Electron capture from C⁵⁺ (n = 3) into Na¹⁰⁺ (n = 5)

An electron in ℝ³ has H = −½Δ − 11/r_A − 6/r_B in atomic units, with A and B fixed R apart. In ξ = (r_A+r_B)/R and η = (r_B−r_A)/R, the level 5gδ of NaC¹⁶⁺ has axial angular momentum m = 2, no node in ξ and 2 nodes in η, and 6hδ has one more in η (the names are those of the united atom). How close do their energies E come for 8 ≤ R ≤ 12?

Bounds are rounded outwards (lower ones down, upper ones up). Percentages and the tables' bounds on the gap come from the printed numbers.

A's n = 5 parabolic state with n₁ = 0, n₂ = 2 has E ≈ −121/50 − 6/R − 90/(11R²), and B's n = 3 state with n₂ = 0 has E ≈ −2 − 11/R + 11/R³. To order 1/R these uncertified curves meet at 5/(21/50) = 11.9, and with all their terms at 9.59. Their combinations have 2 + 0 = 2 or 3 nodes in η.

With E = −2p²/R², 2r_Ar_B(H−E) is the sum of X = −∂(ξ²−1)∂ + 4/(ξ²−1) + p²(ξ²−1) − 17Rξ on ξ > 1 and Y = −∂(1−η²)∂ + 4/(1−η²) + p²(1−η²) − 5Rη on |η| < 1. Both levels use X's lowest eigenvalue α, with Y's third or fourth β. Those never coincide, so 5gδ and 6hδ can't cross. As α + β grows with p and vanishes at a level, the level is above a trial energy exactly when α + β > 0 there. On Laguerre and Legendre series, X and Y are diagonal plus a sum of squares. Dropping the squares beyond a cut gives exact floors under α and β, and zeroing the coefficients beyond it gives ceilings.
At R = 9.737 and p = 12.171, 5gδ has α ≤ −111.426 and β ≤ 111.413, so α + β ≤ −0.013, and 6hδ has α ≥ −111.427 and β ≥ 111.436, so α + β ≥ 0.009. In Y, 148.1(1−η²) − 48.69η crests at η = −0.16 with the value 152.1, 40.7 above 5gδ's β ≈ 111.4, so the electron has to tunnel from B to A.

At 9.737, cuts at N Laguerre and L Legendre terms give:
N | L | 5gδ | 6hδ | apart by at least | time
2 | 9 | [−5.33, −3.12] | [−3.52, −2.90] | overlap | 10 ms
2 | 11 | [−3.49, −3.12] | [−3.15, −3.06] | overlap | 10 ms
2 | 13 | [−3.197, −3.123] | [−3.147, −3.117] | overlap | 20 ms
3 | 15 | [−3.1277, −3.1251] | [−3.1250, −3.1243] | 0.0001 | 20 ms
3 | 17 | [−3.12540, −3.12523] | [−3.12473, −3.12456] | 0.0005 | 20 ms
4 | 19 | [−3.125253, −3.125251] | [−3.124583, −3.124581] | 0.000668 | 20 ms

From 8 to 12 the two trade places. The last column has each one's probability (uncertified) of being on B's side of the crest in Y's potential.
R | 5gδ | 6hδ | gap ≤ | on B
8 | [−3.370, −3.369] | [−3.305, −3.304] | 0.066 | 0.99, 0.01
9.7 | [−3.1293, −3.1292] | [−3.1279, −3.1278] | 0.0015 | 0.93, 0.07
9.725 | [−3.12650, −3.12649] | [−3.12572, −3.12571] | 0.00079 | 0.74, 0.26
9.737 | [−3.1252515, −3.1252514] | [−3.1245819, −3.1245818] | 0.000670 | 0.48, 0.52
9.75 | [−3.12404, −3.12403] | [−3.12324, −3.12323] | 0.00081 | 0.22, 0.79
9.77 | [−3.1224, −3.1223] | [−3.1211, −3.1210] | 0.0014 | 0.07, 0.93
12 | [−2.978, −2.977] | [−2.914, −2.913] | 0.065 | <0.01, >0.99

A table says nothing between its rows, but the product RE falls as R grows, by the virial theorem. So on a stretch [x, y] the gap is at least (y × 6hδ's floor at y − x × 5gδ's ceiling at x)/y. For instance,
on [11.75, 12], (11.75×2.99 − 12×2.914)/12 ≥ 0.0137;
on [11.53, 11.75], (11.53×3.002 − 11.75×2.933)/11.75 ≥ 0.0127;
on [11.33, 11.53], (11.33×3.014 − 11.53×2.951)/11.53 ≥ 0.0107;
on [9.73785, 9.73882], (9.73785×3.12516 − 9.73882×3.12441)/9.73882 ≥ 0.000438;
on [9.73688, 9.73785], (9.73688×3.12526 − 9.73785×3.1245)/9.73785 ≥ 0.000448;
on [9.73591, 9.73688], (9.73591×3.12535 − 9.73688×3.1246)/9.73688 ≥ 0.000438;
on [8.07, 8.24], (8.07×3.357 − 8.24×3.275)/8.24 ≥ 0.0127;
on [8, 8.07], (8×3.369 − 8.07×3.296)/8.07 ≥ 0.0437.
120 stretches prove a gap of at least 0.000400, 207 stretches (4.4 s) prove 0.000620, and 388 stretches (8.8 s) prove 0.000660. So the least gap is in [0.000660, 0.000670], which fixes it to 1.5%; its top end is 0.034% of C⁵⁺'s n = 3 binding energy.

The slopes of the two series differ by 5/R² − 16.4/R³ − 33/R⁴ = 0.0313 at R = 9.74. With that, Landau–Zener theory (no bound) gives even odds of capture in one passage at the radial speed π(0.000670)²/(2 ln 2 × 0.0313) = 3.3×10⁻⁵.